Weighted cluster bounds for the t–J model on a two-dimensional net with pentagons, 8-rings and four sites per cell at n = 3/4

Spin-½ electrons move on an infinite two-dimensional lattice with sites A, B, C and D in each cell, and the operators c are projected so that no site is doubly occupied. Each cell's bonds, with the far end's cell offset in brackets, are of five types:
  α: A–B
  β: A–D, D–A(0,1)
  γ: C–D
  δ: B–B(0,1)
  ζ: A–C(1,1)
Coordination numbers are 4 for A, 3 for B and D, and 2 for C.

  H = Σ_bonds [−t T_ij + J(S_i·S_j − (1/4) n_i n_j)],

with T_ij = Σ_σ (c†_iσ c_jσ + h.c.), n_i = n_i↑ + n_i↓ and S_i the spin at i. Here t = −1 and J = 0.4. There are n = 3/4 electrons per site, or 3 per cell, and e is the ground-state energy per site. How well do clusters of 2 to 10 sites bound e from below?

Bounds are rounded outwards (lower ones down, upper ones up), and levels are rounded down unless marked “about”. Gaps and percentages come from the printed numbers.

Single bonds. Sharing each site's terms equally among its bonds writes H − μ Σ n_i, with μ = 1.8, as a sum of two-site operators h.
  α, 1 per cell (1 = A, 2 = B): h = T_12 + 0.4 S_1·S_2 − 0.1 n_1 n_2 − 0.45 n_1 − 0.6 n_2. With N = 0 to 2 electrons the lowest levels are 0, −0.525 − 0.025√1609 ≥ −1.5279 and −1.45.
  β, 2 per cell (1 = A, 2 = D): the same h as α.
  γ, 1 per cell (1 = C, 2 = D): h = T_12 + 0.4 S_1·S_2 − 0.1 n_1 n_2 − 0.9 n_1 − 0.6 n_2. The levels are 0, −0.75 − 0.05√409 ≥ −1.7612 and −1.9.
  δ, 1 per cell (1 = B, 2 = B): h = T_12 + 0.4 S_1·S_2 − 0.1 n_1 n_2 − 0.6(n_1 + n_2). The levels are 0, −1.6 and −1.6.
  ζ, 1 per cell (1 = A, 2 = C): h = T_12 + 0.4 S_1·S_2 − 0.1 n_1 n_2 − 0.45 n_1 − 0.9 n_2. The levels are 0, −1.7 and −1.75.
A cell has ⟨Σ n_i⟩ = 3, so e ≥ [−1.5279 + 2 × (−1.5279) − 1.9 − 1.6 − 1.75 + 1.8 × 3]/4 ≥ −1.1085.

Upper bounds come from trial states. Uncorrelated sites, filled at random, have energy −27/320. A Fermi sea with one fixed spin direction on each site in a doubled cell (a net spin of 0.25 per site, densities that differ by up to 0.08 on equivalent sites) gives e ≤ −0.5667. Separate strips holding 11/12 of the bonds, in matrix-product states of bond dimension 120, give e ≤ −0.6934. A gap is the distance from a lower bound to −0.6934, relative to the energy −27/320 + 0.6934 ≈ 0.6090 gained over the uncorrelated sites.

Anderson's clusters. Averaging a ground state over the lattice's symmetries keeps its energy and gives equivalent terms equal means. So if a cluster operator h has the same total coefficient, for each type of term, as one cell of H − μ Σ n_i, then 4e − 3μ = ⟨h⟩, which is at least the lowest level λ of h over all sectors of particle number and Sᶻ. Each bound has its own best μ, and a cluster's means refer to a mixture of the lowest states of h with the right density. Several clusters (I, II, …) may share h, and then their λ add. In equal sharing, each of them counts once for every symmetric copy that it has per cell. The table gives the lower bound on e when each total is shared equally, and when the shares are optimized. Sites are named by position, so B10 is site B of cell (1,0).
row | sites | shape | bonds | largest sector | equal weights | optimized | gap | seconds
(a) | A00 B00 D00; A00 C11 D11; A00 B00 B01 | path; path; path | 1α 1β; 1γ 1ζ; 1α 1δ | 6 | −1.0891 | −1.0384 | 57% | 0.1
(b) | A00 C11 D11; A00 B00 B01; A00 C00 D00 | path; path; path | 1γ 1ζ; 1α 1δ; 1β 1γ | 6 | −1.1153 | −1.0374 | 56% | 0.1
(c) | A00 B00 D00 B01; A00 B00 C11 D11 | path; path | 1α 1β 1δ; 1α 1γ 1ζ | 12 | −1.0085 | −1.0012 | 51% | 0.1
(d) | A00 A11 C11 D11; B00 A01 B01 B02 | path; star | 1β 1γ 1ζ; 1α 2δ | 12 | −1.0388 | −0.9752 | 46% | 0.1
(e) | A00 B00 D00 B01 C11; C00 D00 A01 B01 D01 | tree; tree | 1α 1β 1δ 1ζ; 1α 2β 1γ | 30 | −0.9560 | −0.9292 | 39% | 0.2
(f) | A00 B00 D00 C11 D11; B00 A01 B01 B02 B03 | tree; tree | 1α 1β 1γ 1ζ; 1α 3δ | 30 | −0.9960 | −0.9317 | 39% | 0.3
(g) | A00 B00 C00 D00 B01 C11 | tree | 1α 1β 1γ 1δ 1ζ | 90 | −0.9160 | −0.9143 | 36% | <0.1
(h) | A00 B00 D00 B01 C11 D11 | tree | 1α 1β 1γ 1δ 1ζ | 90 | −0.9396 | −0.9191 | 37% | 0.1
(i) | A00 B00 C00 D00 A01 B01 C11 | 5-ring, two dangling sites | 2α 2β 1γ 1δ 1ζ | 210 | −0.8814 | −0.8728 | 29% | 0.2
(j) | B00 D00 A01 B01 D01 C12 D12 | tree | 1α 2β 1γ 1δ 1ζ | 210 | −0.8674 | −0.8637 | 28% | 0.2
(k) | A00 B00 C00 D00 A01 B01 C11 C12 | 5-ring, three dangling sites | 2α 2β 1γ 1δ 2ζ | 560 | −0.8711 | −0.8650 | 28% | 0.3
(l) | B00 D00 A01 B01 D01 B02 C12 D12 | tree | 1α 2β 1γ 2δ 1ζ | 560 | −0.8674 | −0.8545 | 26% | 0.3
(m) | A00 B00 C00 D00 A01 B01 D01 C11 C12 | 5-ring, four dangling sites | 2α 3β 1γ 1δ 2ζ | 1680 | −0.8747 | −0.8466 | 25% | 2
(n) | A00 B10 A11 B11 C11 D11 A12 B12 B13 | 5-ring, four dangling sites | 2α 2β 1γ 3δ 1ζ | 1680 | −0.8762 | −0.8604 | 27% | 1
(o) | A00 B00 C00 D00 A01 B01 D01 A02 B02 C12 | two 5-rings, two dangling sites | 3α 4β 1γ 2δ 1ζ | 4200 | −0.8752 | −0.8246 | 22% | 20
(p) | B00 D00 A01 B01 C01 D01 A02 B02 B03 C12 | 5-ring, five dangling sites | 2α 3β 1γ 3δ 1ζ | 4200 | −0.8760 | −0.8227 | 21% | 19
With equal weights (k), (m), (n), (o) and (p) each lose to some smaller cluster. Optimized, (j) with 7 sites beats every equal-weight row. At equal size, optimized (j) beats (i), (l) beats (k) and (p) beats (o) despite having fewer bonds.

Number the sites as listed, from 1. Row (c) has bonds α 12, β 13, δ 24 in I and α 12, γ 34, ζ 13 in II. Its optimized weights, at μ = 1.81, round to
  h on I = 0.97 T_12 + 2 T_13 + T_24 + 0.14 S_1·S_2 + 0.8 S_1·S_3 + 0.4 S_2·S_4 − 0.34 n_1 n_2 − 0.2 n_1 n_3 − 0.1 n_2 n_4 − 1.16 n_1 − 1.25 n_2 − 0.44 n_4 − 1.27 n_3.
  h on II = 0.03 T_12 + T_34 + T_13 + 0.26 S_1·S_2 + 0.4 S_3·S_4 + 0.4 S_1·S_3 + 0.24 n_1 n_2 − 0.1 n_3 n_4 − 0.1 n_1 n_3 − 0.65 n_1 − 0.12 n_2 − 1.81 n_3 − 0.54 n_4.
With 0, 1, 2, … electrons the lowest levels are about 0.00, −3.47, −5.49, −5.802, −5.66 on I; 0.00, −2.74, −3.629, −3.633, −3.633 on II. The proved minima give e ≥ [−5.8020 − 3.6330 + 1.81 × 3]/4 ≥ −1.0013. A separate certificate, not shown, has less rounded coefficients, and its own minima over all particle numbers give −1.0012.

Row (d) has bonds β 24, γ 34, ζ 13 in I and α 23, δ 13 34 in II. Its optimized weights, at μ = 1.35, round to
  h on I = 2 T_24 + T_34 + T_13 + 0.8 S_2·S_4 + 0.4 S_3·S_4 + 0.4 S_1·S_3 − 0.2 n_2 n_4 − 0.1 n_3 n_4 − 0.1 n_1 n_3 − 0.06 n_1 − 0.89 n_2 − 1.35 n_3 − 1.35 n_4.
  h on II = T_23 + (T_13 + T_34)/2 + 0.4 S_2·S_3 + 0.4(S_1·S_3 + S_3·S_4)/2 − 0.1 n_2 n_3 − 0.1(n_1 n_3 + n_3 n_4)/2 − 0.4 n_2 − 0.12(n_1 + n_4)/2 − 1.23 n_3.
The levels are about 0.00, −3.46, −5.386, −5.384, −4.98 on I; 0.00, −2.08, −2.560, −2.566, −2.31 on II. The proved minima give e ≥ [−5.3864 − 2.5661 + 1.35 × 3]/4 ≥ −0.9757. A separate certificate with less rounded coefficients gives −0.9752.

Row (g) has bonds α 12, β 14, γ 34, δ 25, ζ 16. Its optimized weights, at μ = 1.19, round to
  h = T_12 + 2 T_14 + T_34 + T_25 + T_16 + 0.4 S_1·S_2 + 0.8 S_1·S_4 + 0.4 S_3·S_4 + 0.4 S_2·S_5 + 0.4 S_1·S_6 − 0.1 n_1 n_2 − 0.2 n_1 n_4 − 0.1 n_3 n_4 − 0.1 n_2 n_5 − 0.1 n_1 n_6 − 1.19 n_1 − 0.78 n_2 − 0.41 n_5 − 0.61 n_3 − 0.58 n_6 − 1.19 n_4.
The levels are about 0.00, −3.71, −5.63, −6.77, −7.226, −7.227, −6.49. The proved minimum gives e ≥ [−7.2274 + 1.19 × 3]/4 ≥ −0.9144. A separate certificate with less rounded coefficients gives −0.9143.

Row (l) has bonds α 34, β 23 35, γ 78, δ 14 46, ζ 37. In its certificate, at μ = 1.18, h is the sum over rows of the coefficient times the average of the operators.
operators | equal share | mean at equal shares (uncertified) | optimized coefficient, rounded
n_i on B, total −1.18:
  n_1, n_6 | 2/3 | 0.75 | −0.47
  n_4 | 1/3 | 0.57 | −0.71
n_i on D, total −1.18:
  n_2, n_5 | 2/3 | 0.73 | −1.05
  n_8 | 1/3 | 0.90 | −0.13
The terms that leave no choice add T_34 + 2(T_23 + T_35)/2 + T_78 + (T_14 + T_46)/2 + T_37 + 0.4 S_3·S_4 − 0.1 n_3 n_4 + 0.8(S_2·S_3 + S_3·S_5)/2 − 0.2(n_2 n_3 + n_3 n_5)/2 + 0.4 S_7·S_8 − 0.1 n_7 n_8 + 0.4(S_1·S_4 + S_4·S_6)/2 − 0.1(n_1 n_4 + n_4 n_6)/2 + 0.4 S_3·S_7 − 0.1 n_3 n_7 − 1.18 n_3 − 1.18 n_7.
The levels are about 0.00, −3.07, −4.92, −6.02, −6.60, −6.959, −6.958, −6.86, −6.34. The proved minimum gives e ≥ [−6.9590 + 1.18 × 3]/4 ≥ −0.8548. A separate certificate with less rounded coefficients gives −0.8545. Equal weights let ⟨n_1⟩ exceed ⟨n_4⟩ by 0.18, and the optimum brings both to about 0.69.

Reweighting (l) gains 0.0129, or 7.4% of its gap at equal weights.

The gap 0.1611 of (l) splits among the terms of H by the difference of their uncertified means:
term | coefficient per site | mean in the bound | in the best trial state | part of the gap
T_ij on α bonds | 0.25 | −0.3960 | −0.4862 | −0.023
T_ij on β bonds | 0.5 | −0.4953 | −0.4127 | 0.041
T_ij on γ bonds | 0.25 | −0.3336 | −0.1443 | 0.047
T_ij on δ bonds | 0.25 | −0.5750 | −0.3231 | 0.063
T_ij on ζ bonds | 0.25 | −0.3698 | −0.3874 | −0.004
S_i·S_j on α bonds | 0.1 | −0.0543 | −0.1160 | −0.006
S_i·S_j on β bonds | 0.2 | −0.1413 | −0.0962 | 0.009
S_i·S_j on γ bonds | 0.1 | −0.4757 | −0.2174 | 0.026
S_i·S_j on δ bonds | 0.1 | −0.2106 | −0.1417 | 0.007
n_i n_j on δ bonds | −0.025 | 0.3937 | 0.5161 | −0.003
Five smaller terms, not listed, make up 0.004.

Result: −0.8227 ≤ e ≤ −0.6934, a gap of 21%. The lower bound comes from row (p), by a separate certificate that is not shown. The best mean-field energy found, −0.5667, is too high by 0.1267 to 0.2560.